Weighted Anderson clusters for a spin-(1, ½, ½, ½) Heisenberg strip with four sites, one triangle and one pentagon per cell

Each cell n ∈ ℤ has spins aₙ, bₙ, cₙ and dₙ of lengths 1, ½, ½ and ½ (ħ = 1), and

H = Σₙ [1.5 (aₙ·bₙ + dₙ·aₙ₊₁) + aₙ·cₙ + cₙ·aₙ₊₁ + bₙ·dₙ + cₙ·cₙ₊₁].

Bound the ground-state energy per cell, e, by sharing each coupling among its copies in a finite cluster, equally and then optimally.

Gaps come from the printed, rounded bounds.

If the translates of K add up to H, then e is at least K's lowest level. All bounds are verified and rounded outwards. On the consecutive sites b₁, c₁, d₁, a₂, b₂, c₂ (written b₁…c₂), equal shares give

K = (3/2) (a₂·b₂ + d₁·a₂) + a₂·c₂ + c₁·a₂ + b₁·d₁ + c₁·c₂.

The sectors of K begin at −3.983 for total spin ½ (9 multiplets), −3.421 for 3/2 (10), −0.918 for 5/2 (5) and 3 for 7/2 (1). So e ≥ −3.983.

On a₁…c₂, equal shares give

K = (3/4) (a₁·b₁ + a₂·b₂) + (3/2) d₁·a₂ + (1/2) (a₁·c₁ + a₂·c₂) + c₁·a₂ + b₁·d₁ + c₁·c₂.

The sectors of K begin at −4.024 for total spin ½ (19 multiplets), −3.554 for 3/2 (24), −2.407 for 5/2 (16), −0.314 for 7/2 (6) and 3 for 9/2 (1). So e ≥ −4.024.

The lowest multiplet has ⟨a₁·b₁⟩ = −0.962 and ⟨a₂·b₂⟩ = −0.936; ⟨a₁·c₁⟩ = −0.54 and ⟨a₂·c₂⟩ = 0.06. To first order, moving part of a positive coupling to a copy with a higher mean raises the level. Optimizing and rounding gives

K = 0.7 a₁·b₁ + 0.8 a₂·b₂ + 1.5 d₁·a₂ + 0.05 a₁·c₁ + 0.95 a₂·c₂ + c₁·a₂ + b₁·d₁ + c₁·c₂.

The sectors of K begin at −3.83702 for total spin ½, −3.830 for 3/2, −2.555 for 5/2, −0.465 for 7/2 and 3 for 9/2. So e ≥ −3.838. This cluster's −3.837 in the table below uses the shares before rounding.

Matrix-product states of bond dimension χ give e ≤ −3.426 (χ = 2), −3.608 (χ = 4), −3.668 (χ = 8), −3.678 (χ = 16), −3.679 (χ = 32) and −3.680 (χ = 48). For 10 of the 21 clusters tried, picked by their results, the table has the lower bound with equal shares, that level's total spin, and the bound with optimized shares. A gap is the distance to −3.680 as a fraction of |e| ≈ 3.680.

cluster | spins | states | equal shares | total spin | gap | optimized | gap | time
b₁…c₂ | 6 | 96 | −3.983 | ½ | 8.2% | −3.983 | 8.2% | 0.01 s
a₁…c₂ | 7 | 288 | −4.024 | ½ | 9.3% | −3.837 | 4.3% | 0.04 s
a₁…d₂ | 8 | 576 | −4.087 | 1 | 11% | −3.824 | 3.9% | 0.04 s
c₁…c₃ | 9 | 1152 | −3.826 | ½ | 4.0% | −3.769 | 2.4% | 0.05 s
b₁…c₃ | 10 | 2304 | −3.884 | 0 | 5.5% | −3.754 | 2.0% | 0.2 s
c₁…d₃ | 10 | 2304 | −3.884 | 0 | 5.5% | −3.754 | 2.0% | 0.1 s
a₁…b₃ | 10 | 3456 | −4.095 | ½ | 11% | −3.809 | 3.5% | 0.2 s
d₁…a₄ | 10 | 3456 | −4.095 | ½ | 11% | −3.809 | 3.5% | 0.2 s
a₁…c₃ | 11 | 6912 | −3.943 | 0 | 7.1% | −3.746 | 1.8% | 0.3 s
a₁…d₃ | 12 | 13824 | −3.971 | ½ | 7.9% | −3.738 | 1.6% | 0.7 s

So −3.738 ≤ e ≤ −3.680. The lower bound comes from the row a₁…d₃, whose shares are listed below. The cluster d₁…a₄, which cuts c₁·a₂, b₁·d₁, c₁·c₂ on the left and a₄·b₄, a₄·c₄, c₃·c₄ on the right, leaves an optimized gap of 0.129, which is 1.7 times the 0.074 of b₁…c₃, which cuts a₁·b₁, a₁·c₁, c₀·c₁ on the left and c₃·a₄, b₃·d₃, c₃·c₄ on the right. On b₁…c₃ optimizing gains 0.130. With the rest kept equal, reweighting aₙ·bₙ and dₙ·aₙ₊₁ alone recovers 59% of the unrounded gain; aₙ·cₙ, cₙ·aₙ₊₁, bₙ·dₙ and cₙ·cₙ₊₁ alone, 91% (separate gains need not add up).

On a₁…d₃, the rounded shares below, listed from left to right, prove e ≥ −3.738. At the optimum, some state of the lowest level gives all copies of a term one mean. The means are uncertified.

term | copies' means at equal shares | new shares | common mean at the optimum | trial state
aₙ·bₙ | −0.99, −0.91, −0.81 | 0.08, 0.91, 0.51 | −0.919 | −0.930
dₙ·aₙ₊₁ | −0.97, −0.97 | 0.78, 0.72 | −0.920 | −0.930
aₙ·cₙ | −0.83, −0.12, 0.16 | 0.02, 0.61, 0.37 | −0.232 | −0.218
cₙ·aₙ₊₁ | −0.38, −0.43 | 0.5, 0.5 | −0.218 | −0.218
bₙ·dₙ | 0.001, −0.09, −0.37 | 0.29, 0.6, 0.11 | −0.162 | −0.131
cₙ·cₙ₊₁ | −0.16, −0.51 | 0.53, 0.47 | −0.367 | −0.323

With coupling J on aₙ·cₙ, cₙ·aₙ₊₁, bₙ·dₙ and cₙ·cₙ₊₁, the cluster a₁…c₂ has these rounded best shares. The upper bounds use χ ≤ 16.

J | equal-share bound | shares of aₙ·bₙ | aₙ·cₙ | e ≥ | e ≤
0.25 | −3.229 | 1.25, 0.25 | 0, 0.25 | −3.192 | −3.128
0.5 | −3.479 | 1.2, 0.3 | 0, 0.5 | −3.392 | −3.286
1.5 | −4.624 | 0.7, 0.8 | 0.3, 1.2 | −4.453 | −4.197
2 | −5.301 | 0.9, 0.6 | 0.7, 1.3 | −5.232 | −4.852